Ternary alloy on the hcp lattice: how to share the energy among clusters

The infinite hcp lattice consists of the integer points (x, y, z) with x − y ≡ 0 mod 3 for even z and x − y ≡ 1 mod 3 for odd z, with metric R² = x² + xy + y² + 2z². Each site holds an atom X, Y or Z. An X or Y has the energy −μ, and a pair of them has V, labelled by its symmetry class and species. Z has no energy.

class | R² | example | pairs per site
1 | 3 | (0,0,0) to (1,1,0), Δz = 0 | 3
1′ | 3 | (0,0,0) to (1,0,1), Δz = ±1 | 3

Bound the ground-state energy per site, E₀, for (V₁_XX, V₁_YY, V₁_XY, V₁′_XX, V₁′_YY, V₁′_XY, μ_X, μ_Y) = (5, 1, 5, 4, 1, −1, 7, 4), (10, 9, −4, −9, 6, 6, 10, 11) and (10, 7, −10, 5, 2, 10, 25, 9).

With θ and P the fractions of sites and of ordered pairs that hold those species, the energy per site is E = 3V₁_XX P₁_XX + 3V₁_YY P₁_YY + 6V₁_XY P₁_XY + 3V₁′_XX P₁′_XX + 3V₁′_YY P₁′_YY + 6V₁′_XY P₁′_XY − μ_X θ_X − μ_Y θ_Y. If a cluster's energy ε averages to E over its symmetry images, then E₀ ≥ min ε. Equal shares divide each coefficient by the number of such terms in the cluster. Optimized shares, from a linear program, move weight between terms that are congruent under the lattice's symmetries. Consistent marginals also allow differences of congruent products that are not in H, which average to zero too. Every bound is checked exactly on all states. The clusters need not be nested, and a site's letter also stands for its value.

sites | cluster | terms in θ_X, θ_Y, P₁_XX, P₁_YY, P₁_XY, P₁′_XX, P₁′_YY, P₁′_XY | states up to symmetry
5 | a (1,0,−1), b (2,−1,0), c (0,0,0), d (1,1,0), e (1,0,1) | 5, 5, 3, 3, 6, 6, 6, 12 | 60
6 | a (0,0,0), b (1,1,0), c (−1,2,0), d (1,0,1), e (−1,1,1), f (0,2,1) | 6, 6, 6, 6, 12, 6, 6, 12 | 92
7 | a (2,−1,0), b (0,0,0), c (1,1,0), d (1,0,1), e (2,−1,2), f (0,0,2), g (1,1,2) | 7, 7, 6, 6, 12, 6, 6, 12 | 276
8 | a (1,0,−1), b (1,−2,0), c (2,−1,0), d (0,0,0), e (3,0,0), f (1,1,0), g (−1,2,0), k (1,0,1) | 8, 8, 9, 9, 18, 6, 6, 12 | 990

For (5, 1, 5, 4, 1, −1, 7, 4), take species X where 2x + 3z ≡ 1 mod 6; species Y for 0, 2; otherwise species Z (6-site cell). Its moments (θ_X, θ_Y, P₁_XX, P₁_YY, P₁_XY, P₁′_XX, P₁′_YY, P₁′_XY) are (1/6, 1/3, 0, 1/6, 0, 0, 0, 1/9), so E₀ ≤ −8/3. The table gives a lowest state of each cluster under equal shares, and its lower bounds. Gaps, in brackets, are relative to the ordering energy (a uniformly random configuration’s energy minus this one’s), 8/3 + 8/3 = 16/3. Consistent marginals gain nothing over optimized shares on these clusters. An entry “same” repeats the bound to its left.

sites | lowest state | equal | optimized
5 | XZYYX | −27/5 (51%) | −19/7 (0.89%)
6 | ZZXZYY | −3 (6.3%) | same
7 | YYYXYYY | −31/7 (33%) | −19/7 (0.89%)
8 | XZYYZYZX | −21/4 (48%) | −19/7 (0.89%)

So −19/7 ≤ E₀ ≤ −8/3. On 5 sites equal shares pick XZYYX, which, averaged over the cluster's symmetries, gives ⟨bˣ⟩ = 0 but ⟨aˣ⟩ = 1 (aˣ is 1 if a holds X, and otherwise 0), although these are congruent.

For (10, 9, −4, −9, 6, 6, 10, 11), take species Y where x + y + 4z ≡ 0 mod 8; species Z for 3, 5; otherwise species X (16-site cell). Its moments are (5/8, 1/8, 7/24, 0, 1/8, 5/12, 0, 1/24), so E₀ ≤ −93/8. Gaps, in brackets, are relative to the ordering energy, −1/3 + 93/8 = 271/24. Consistent marginals gain nothing over optimized shares on these clusters.

sites | lowest state | equal | optimized
5 | XXXYX | −101/5 (76%) | −93/8
6 | ZZXYXX | −89/6 (28%) | same
7 | XXYXXXY | −142/7 (77%) | −93/8
8 | XYXXYXYX | −283/8 (210%) | −93/8

So E₀ = −93/8.

For (10, 7, −10, 5, 2, 10, 25, 9), take species Y where 2x + 3z ≡ 1 mod 6; species X for 3, 5; otherwise species Z (6-site cell). Its moments are (1/3, 1/6, 1/6, 0, 1/6, 0, 0, 0), so E₀ ≤ −89/6. Gaps, in brackets, are relative to the ordering energy, −10/3 + 89/6 = 23/2. Consistent marginals gain nothing over optimized shares on these clusters.

sites | lowest state | equal | optimized
5 | ZXXYZ | −109/5 (61%) | −89/6
6 | ZXYXYZ | −107/6 (26%) | same
7 | XXYZXXY | −188/7 (105%) | −89/6
8 | ZXXYXYXZ | −103/4 (95%) | −89/6

So E₀ = −89/6. On 5 sites equal shares pick ZXXYZ, which gives ⟨bʸ⟩ = 1/3 but ⟨aʸ⟩ = 0.

The linear programs for the two largest clusters took 0.1 s on 7 sites and 0.3 s on 8 sites.